Testing the largest local energy for a sextic potential on the half-line

(a) A particle on the half-line x > 0, with ψ(0) = 0, has H = −d²/dx² + V with V = x⁶ − 4x⁴ + x²/2 (ħ²/2m = 1). E₀ is its lowest energy. Writing ψ = xf(x) makes f a radial function in 3 dimensions, with ∇²f = f″ + 2f′/x and weight x². Let φ > 0 stand for f and have −φ′/φ = W, where W = 2x³ − x. Prove or refute the claim E₀ ≤ sup Hφ/φ.
(b) As in (a), with V = 2x⁶ − 4x⁴ + x²/2 and W = 3x³/2 + 2x.
(c) As in (a), with V = 4x⁶ − 4x⁴ + x²/2 and W = 2x³ + 3x.

Bounds are rounded outwards (lower ones down, upper ones up). Gaps and percentages come from the rounded numbers as printed.

(a) The local energy is U = Hφ/φ = V + div W − W², where div W = W′ + 2W/x. Here
  div W = 10x² − 3 and W² = 4x⁶ − 4x⁴ + x²
  U = −3x⁶ + 19x²/2 − 3
  141/40 − U = 3x⁶ − 19x²/2 + 261/40 = 3x²(x² − 1)² + 6(x² − 25/24)² + 7/480 ≥ 0
so sup U ≤ 141/40 < 3.53. As φ = e^(x²/2 − x⁴/2) decays, its energy is an average of U, and the claim is true.

The other half of Barta's inequality, E₀ ≥ inf U, holds for any other W too, and needs no decay. With W = bx³ + ax, U = (1 − b²)x⁶ − (2ab + 4)x⁴ + (−a² + 5b + 1/2)x² + 3a, and inf U is largest near a = −1.16 and b = 0.769. For W = 4x³/5 − 6x/5,
  div W = 4x² − 18/5 and W² = 16x⁶/25 − 48x⁴/25 + 36x²/25
  U = 9x⁶/25 − 52x⁴/25 + 153x²/50 − 18/5
  U + 18/5 = 9x⁶/25 − 52x⁴/25 + 153x²/50 = (9/25)x²(x² − 26/9)² + x²/18 ≥ 0
so E₀ ≥ −18/5 = −3.6.

Upper bound. Take f = (1 + 12x²)χ with χ = e^(−x²), so that f′/χ = 22x − 24x³. Averaging over the normalized χ², ⟨xⁿ⁺²⟩/⟨xⁿ⟩ = (n + 3)/4, so ⟨x²⟩ = 3/4, ⟨x⁴⟩ = 15/16, ⟨x⁶⟩ = 105/64, ⟨x⁸⟩ = 945/256 and ⟨x¹⁰⟩ = 10395/1024. Then
  norm = ⟨144x⁴ + 24x² + 1⟩ = 135 + 18 + 1 = 154
  kinetic = ⟨576x⁶ − 1056x⁴ + 484x²⟩ = 945 − 990 + 363 = 318
  potential = ⟨144x¹⁰ − 552x⁸ − 23x⁶ + 8x⁴ + x²/2⟩ = 93555/64 − 65205/32 − 2415/64 + 15/2 + 3/8 = −19383/32
and E₀ ≤ (318 − 19383/32)/154 = −837/448 < −1.86.

So −3.60 ≤ E₀ ≤ −1.86, a gap of 32% of the zero-point energy (5.41). Numerically (uncertified) E₀ ≈ −2.758. On the same scale the lower bound misses it by 16%, and the upper bounds 3.53 and −1.86 by 116% and 17%.

(b) Here
  div W = 15x²/2 + 6 and W² = 9x⁶/4 + 6x⁴ + 4x²
  U = −x⁶/4 − 10x⁴ + 4x² + 6
  32/5 − U = x⁶/4 + 10x⁴ − 4x² + 2/5 = 10(x² − 1/5)² + x⁶/4 ≥ 0
so sup U ≤ 32/5 = 6.4. As φ = e^(−3x⁴/8 − x²) decays, its energy is an average of U, and the claim is true.

With W = bx³ + a, U = (2 − b²)x⁶ − 4x⁴ − 2abx³ + (5b + 1/2)x² − a² + 2a/x, and inf U is largest near a = 0.275 and b = 0.924. For W = 9x³/10 + 3/10,
  div W = 9x²/2 + 3/(5x) and W² = 81x⁶/100 + 27x³/50 + 9/100
  U = 119x⁶/100 − 4x⁴ − 27x³/50 + 5x² − 9/100 + 3/(5x)
  x(U − 15/8) = 119x⁷/100 − 4x⁵ − 27x⁴/50 + 5x³ − 393x/200 + 3/5 = (x − 5/4)²[(x − 1/2)²(119x³/100 + 9504x²/3125 + 2232x/625 + 192/125) + 28093x⁴/25000 + 37221x³/50000] + 1257x⁵/200000 + 6417x⁴/400000 ≥ 0
so E₀ ≥ 15/8 > 1.87.

Upper bound. Take f = (1 + 2x²)χ with χ = e^(−3x²/2), so that f′/χ = x − 6x³. Averaging over the normalized χ², ⟨xⁿ⁺²⟩/⟨xⁿ⟩ = (n + 3)/6, so ⟨x²⟩ = 1/2, ⟨x⁴⟩ = 5/12, ⟨x⁶⟩ = 35/72, ⟨x⁸⟩ = 35/48 and ⟨x¹⁰⟩ = 385/288. Then
  norm = ⟨4x⁴ + 4x² + 1⟩ = 5/3 + 2 + 1 = 14/3
  kinetic = ⟨36x⁶ − 12x⁴ + x²⟩ = 35/2 − 5 + 1/2 = 13
  potential = ⟨8x¹⁰ − 8x⁸ − 12x⁶ − 2x⁴ + x²/2⟩ = 385/36 − 35/6 − 35/6 − 5/6 + 1/4 = −14/9
and E₀ ≤ (13 − 14/9)/(14/3) = 103/42 < 2.46.

So 1.87 ≤ E₀ ≤ 2.46, a gap of 15% of the zero-point energy (4.01). Numerically (uncertified) E₀ ≈ 2.291. On the same scale the lower bound misses it by 10%, and the upper bounds 6.40 and 2.46 by 102% and 4.2%.

(c) Here
  div W = 10x² + 9 and W² = 4x⁶ + 12x⁴ + 9x²
  U = −16x⁴ + 3x²/2 + 9
  723/80 − U = 16x⁴ − 3x²/2 + 3/80 = 15(x² − 1/20)² + x⁴ ≥ 0
so sup U ≤ 723/80 < 9.04. As φ = e^(−x⁴/2 − 3x²/2) decays, its energy is an average of U, and the claim is true.

With W = kx³ + bx + a, U = (4 − k²)x⁶ − (2bk + 4)x⁴ − 2akx³ + (−b² + 5k + 1/2)x² − 2abx + 3b − a² + 2a/x, and inf U is largest near a = 0.330, b = 0.700 and k = 1.35. For W = 5x³/4 + 3x/4 + 5/16,
  div W = 25x²/4 + 9/4 + 5/(8x) and W² = 25x⁶/16 + 15x⁴/8 + 25x³/32 + 9x²/16 + 15x/32 + 25/256
  U = 39x⁶/16 − 47x⁴/8 − 25x³/32 + 99x²/16 − 15x/32 + 551/256 + 5/(8x)
  x(U − 17/4) = 39x⁷/16 − 47x⁵/8 − 25x⁴/32 + 99x³/16 − 15x²/32 − 537x/256 + 5/8 = (x − 1)²[x(x − 1/2)²(39x²/16 + 117x/16 + 521/64) + (451/128)(x − 9/22)² + 199/5632] + x⁴/128 + 5x³/256 ≥ 0
so E₀ ≥ 17/4 = 4.25.

Upper bound. Take f = (1 + 3x²)χ with χ = e^(−9x²/4), so that f′/χ = 3x/2 − 27x³/2. Averaging over the normalized χ², ⟨xⁿ⁺²⟩/⟨xⁿ⟩ = (n + 3)/9, so ⟨x²⟩ = 1/3, ⟨x⁴⟩ = 5/27, ⟨x⁶⟩ = 35/243, ⟨x⁸⟩ = 35/243 and ⟨x¹⁰⟩ = 385/2187. Then
  norm = ⟨9x⁴ + 6x² + 1⟩ = 5/3 + 2 + 1 = 14/3
  kinetic = ⟨729x⁶/4 − 81x⁴/2 + 9x²/4⟩ = 105/4 − 15/2 + 3/4 = 39/2
  potential = ⟨36x¹⁰ − 12x⁸ − 31x⁶/2 − x⁴ + x²/2⟩ = 1540/243 − 140/81 − 1085/486 − 5/27 + 1/6 = 191/81
and E₀ ≤ (39/2 + 191/81)/(14/3) = 3541/756 < 4.69.

So 4.25 ≤ E₀ ≤ 4.69, a gap of 9.2% of the zero-point energy (4.80). Numerically (uncertified) E₀ ≈ 4.528. On the same scale the lower bound misses it by 5.8%, and the upper bounds 9.04 and 4.69 by 94% and 3.4%.